A Schur complement for the Ising model in a tilted field on a triangle

The bonds ⟨ij⟩ are 1–2, 1–3, 2–3. With Pauli matrices, H = Σ J ZᵢZⱼ − Σ h Xᵢ − Σ b Zᵢ. Enclose the lowest eigenvalue E₀ for
  (a) J = −1; h = 1; b = 1
  (b) J = 2; h = 4; b = 1
  (c) J = −2; h = 1; b = 1
  (d) J = −2; h = 1; b = 2

Bounds, including intermediate ones, are rounded outwards (lower ones down, upper ones up). Percentages come from the rounded numbers as printed.

(a) No off-diagonal element is positive, so by Perron–Frobenius some ground state is nonnegative and has every symmetry. Up to the site permutations (1 2 3) and (1 2), the amplitudes (with their weights) are ψ₁ on ↑↑↑ (1), ψ₂ on ↓↑↑ (3), ψ₃ on ↓↓↑ (3), ψ₄ on ↓↓↓ (1). The weight w counts the configurations that share an amplitude. H is symmetric for the squared norm Σ wψ², and ⟨H⟩ = Σ wψ(Hψ)/Σ wψ². On the amplitudes, H acts as
  (Hψ)₁ = −6ψ₁ − 3ψ₂
  (Hψ)₂ = −ψ₁ − 2ψ₃
  (Hψ)₃ = −2ψ₂ + 2ψ₃ − ψ₄
  (Hψ)₄ = −3ψ₃

Single out ψ₁, which has the lowest diagonal entry. Call its index a, and write Hₐₖ for the coefficient of ψₖ in (Hψ)ₐ. The block Q of the other amplitudes has no positive off-diagonal element. So for any positive vector u, it exceeds the diagonal matrix of the ratios dₖ = (Qu)ₖ/uₖ by a sum of squares. Eliminating those amplitudes then proves H ≥ E, if E is below every dₖ and Σₖ HₐₖHₖₐ/(dₖ − E) ≤ Hₐₐ − E. With u = (1, …, 1) the ratios are −2, −1, −3, and E = −6.65 passes:
  3/(−2 + 6.65) ≤ 0.6452 ≤ −6 + 6.65 = 0.65.

With u = (2, 1, 1) the ratios are −1, −3, −3, and E = −6.55 passes:
  3/(−1 + 6.55) ≤ 0.5406 ≤ −6 + 6.55 = 0.55.

For an upper bound, ψ = (24, 4, 1, 0) has Hψ = (−156, −26, −6, −3) and ⟨H⟩ = (−3744 − 312 − 18)/(576 + 48 + 3) = −1358/209 ≤ −6.4976. Second-order perturbation theory, Hₐₐ − Σₖ HₐₖHₖₐ/(Hₖₖ − Hₐₐ), gives −6 − 1/2 = −6.5, within the bounds.

Hence −6.55 ≤ E₀ ≤ −6.4976, a gap of 11% of the trial energy's depth below the best unsymmetrized configuration (at −6). Numerically (uncertified) E₀ ≈ −6.4998, so the lower bound has 96% of the slack.

(b) Now
  (Hψ)₁ = 3ψ₁ − 12ψ₂
  (Hψ)₂ = −4ψ₁ − 3ψ₂ − 8ψ₃
  (Hψ)₃ = −8ψ₂ − ψ₃ − 4ψ₄
  (Hψ)₄ = −12ψ₃ + 9ψ₄

Single out ψ₂. With u = (1, …, 1) the ratios are 3, −5, −3, and E = −13.56 passes:
  48/(3 + 13.56) + 64/(−5 + 13.56) ≤ 10.3752 ≤ −3 + 13.56 = 10.56.

With u = (5, 5, 3) the ratios are 3, −17/5, −11, and E = −12.83 passes:
  48/(3 + 12.83) + 64/(−17/5 + 12.83) ≤ 9.8191 ≤ −3 + 12.83 = 9.83.

For an upper bound, ψ = (6, 8, 7, 4) has Hψ = (−78, −104, −87, −48) and ⟨H⟩ = (−468 − 2496 − 1827 − 192)/(36 + 192 + 147 + 16) = −4983/391 ≤ −12.7442. Second-order perturbation theory gives −3 − 8 − 32 = −43, provably too low.

Hence −12.83 ≤ E₀ ≤ −12.7442, a gap of 0.88% of the trial energy's depth below the best unsymmetrized configuration (at −3). Numerically E₀ ≈ −12.7520, so the lower bound has 91% of the slack.

(c) Now
  (Hψ)₁ = −9ψ₁ − 3ψ₂
  (Hψ)₂ = −ψ₁ + ψ₂ − 2ψ₃
  (Hψ)₃ = −2ψ₂ + 3ψ₃ − ψ₄
  (Hψ)₄ = −3ψ₃ − 3ψ₄

Single out ψ₁. With u = (1, …, 1) the ratios are −1, 0, −6, and E = −9.36 passes:
  3/(−1 + 9.36) ≤ 0.3589 ≤ −9 + 9.36 = 0.36.

With u = (4, 1, 1) the ratios are 1/2, −6, −6, and E = −9.31 passes:
  3/(1/2 + 9.31) ≤ 0.3059 ≤ −9 + 9.31 = 0.31.

For an upper bound, ψ = (10, 1, 0, 0) has Hψ = (−93, −9, −2, 0) and ⟨H⟩ = (−930 − 27)/(100 + 3) = −957/103 ≤ −9.2912. Second-order perturbation theory gives −9 − 3/10 = −9.3, within the bounds.

Hence −9.31 ≤ E₀ ≤ −9.2912, a gap of 6.5% of the trial energy's depth below the best unsymmetrized configuration (at −9). Numerically E₀ ≈ −9.3011, so the upper bound has 53% of the slack.

(d) Now
  (Hψ)₁ = −12ψ₁ − 3ψ₂
  (Hψ)₂ = −ψ₁ − 2ψ₃
  (Hψ)₃ = −2ψ₂ + 4ψ₃ − ψ₄
  (Hψ)₄ = −3ψ₃

Single out ψ₁. With u = (1, …, 1) the ratios are −2, 1, −3, and E = −12.3 passes:
  3/(−2 + 12.3) ≤ 0.2913 ≤ −12 + 12.3 = 0.3.

With u = (3, 1, 1) the ratios are −2/3, −3, −3, and E = −12.26 passes:
  3/(−2/3 + 12.26) ≤ 0.2588 ≤ −12 + 12.26 = 0.26.

For an upper bound, ψ = (12, 1, 0, 0) has Hψ = (−147, −12, −2, 0) and ⟨H⟩ = (−1764 − 36)/(144 + 3) = −600/49 ≤ −12.2448. Second-order perturbation theory gives −12 − 1/4 = −12.25, within the bounds.

Hence −12.26 ≤ E₀ ≤ −12.2448, a gap of 6.2% of the trial energy's depth below the best unsymmetrized configuration (at −12). Numerically E₀ ≈ −12.2500, so the lower bound has 66% of the slack.